The mixture A₅B₄C in a three-dimensional trap, with Coulomb forces

Five bosons A of mass 6, four bosons B of mass 3 and one particle C of mass 2 move in ℝ³, each with p²/2m + ½mx² (ħ = ω = 1). A pair at distance r has V = 1/r for AA, V = 1/r for AB, V = 1/r for AC, V = 1/r for BB and V = 1/r for BC. E is the ground-state energy.

Bounds, including those on the pairs' levels, are rounded outwards (lower ones down, upper ones up). The gap and its percentage come from the printed numbers.

The total mass is 30 + 12 + 2 = 44. Post's identity makes H − 3/2 a sum of pair terms ½wp² + ½kr² + V, with k = mm′/44 and w = (m + m′)²/(44mm′). Bazley's projection certifies their levels.
pair | number | k | w | √(wk) | first order | level ≥
AA | 10 | 9/11 | 1/11 | 0.2727 | 0.4091 + 1.9544 | 1.6475
AB | 20 | 9/22 | 9/88 | 0.2045 | 0.3068 + 1.5958 | 1.2965
AC | 5 | 3/11 | 4/33 | 0.1818 | 0.2727 + 1.3820 | 1.1355
BB | 6 | 9/44 | 1/11 | 0.13636 | 0.2045 + 1.3820 | 1.0051
BC | 4 | 3/22 | 25/264 | 0.11364 | 0.1705 + 1.2361 | 0.8730
So E ≥ 1.5 + 10 × 1.6475 + 20 × 1.2965 + 5 × 1.1355 + 6 × 1.0051 + 4 × 0.8730 = 59.1051.

The internal kinetic energy of A₅ and B₄ can be reshared, since any normalized mix of pᵢ − P/N, pⱼ − P′/N′ and two species' relative momentum is conjugate to r, with P and P′ their total momenta. A share s from N bosons of total mass M gives like pairs w = 4s/M, and n unlike pairs √w = Σ√(s(N − 1)²/Mn) + √((M + M′)²/44MM′n). A gives 0.684 (was 15/22) to AA, 0.271 (was 3/11) to AB and 0.045 (was 1/22) to AC; B gives 0.688 (was 15/22) to AB, 0.268 (was 3/11) to BB and 0.044 (was 1/22) to BC (0.92 s to optimize).
pair | w, rounded down | √(wk) | first order | level ≥
AA | 0.684 × 2/15 ≥ 0.091200 | 0.27316 | 0.4097 + 1.9528 | 1.6479
AB | [√(0.271 × 2/75) + √(0.688 × 3/80) + √(49/8800)]² ≥ 0.10256 | 0.2048 | 0.3072 + 1.5947 | 1.2968
AC | [√(0.045 × 8/75) + √(64/825)]² ≥ 0.12096 | 0.1816 | 0.2724 + 1.3827 | 1.1353
BB | 0.268 × 1/3 ≥ 0.089333 | 0.1352 | 0.2028 + 1.3880 | 1.0040
BC | [√(0.044 × 3/16) + √(49/1056)]² ≥ 0.093782 | 0.11309 | 0.1696 + 1.2391 | 0.8725
Now E ≥ 1.5 + 10 × 1.6479 + 20 × 1.2968 + 5 × 1.1353 + 6 × 1.0040 + 4 × 0.8725 = 59.1055.

From above take exp(−½Σar²), with a = 0.26 for AA, 0.14 for AB, 0.11 for AC, 0.03 for BB and 0.0066 for BC. A pair has ⟨r²⟩ = (3/2)R and ⟨1/r⟩ = 2/√(πR), where R is its resistance in a network of conductances a. Modes within A have stiffness 5 × 0.26 + 4 × 0.14 + 1 × 0.11 = 1.97 and within B have stiffness 5 × 0.14 + 4 × 0.03 + 1 × 0.0066 = 0.8266. Energies are rounded up.
pair | R | (3/4)a(1/m + 1/m′) | (3/4)kR | ⟨V⟩ | all such pairs
AA | 2/1.97 ≈ 1.01523 | 0.0650 | 0.6230 | 1.1199 | 18.0790
AB | (4/5)/1.97 + (3/4)/0.8266 + 1/2.825 ≈ 1.6674 | 0.0525 | 0.5116 | 0.8739 | 28.7600
AC | (4/5)/1.97 + 1/0.576153 ≈ 2.1417 | 0.0550 | 0.4381 | 0.7711 | 6.3210
BB | 2/0.8266 ≈ 2.4195 | 0.0150 | 0.3712 | 0.7255 | 6.6702
BC | (3/4)/0.8266 + 1/0.4861 ≈ 2.9645 | 0.0042 | 0.3032 | 0.6554 | 3.8512
With the centre of mass, E ≤ 65.1814.

So 59.1055 ≤ E ≤ 65.1814. The gap 6.0759 is 15% of the trial state's Σ|⟨V⟩| = 39.5, and resharing gained little. Gaussians of the unrounded widths overshoot the reshared levels by totals of 1.6237 for AA, 2.6966 for AB, 0.5813 for AC, 0.7224 for BB and 0.4393 for BC, leaving 0.0126 for the trial state's extra kinetic energy and rounding.

Scaling every V gives:
V for AB | A's share to AB | Post | reshared | upper
0.2/r | 0.268 | 27.161 | 27.162 | 27.811
4/r | 0.272 | 134.259 | 134.259 | 157.347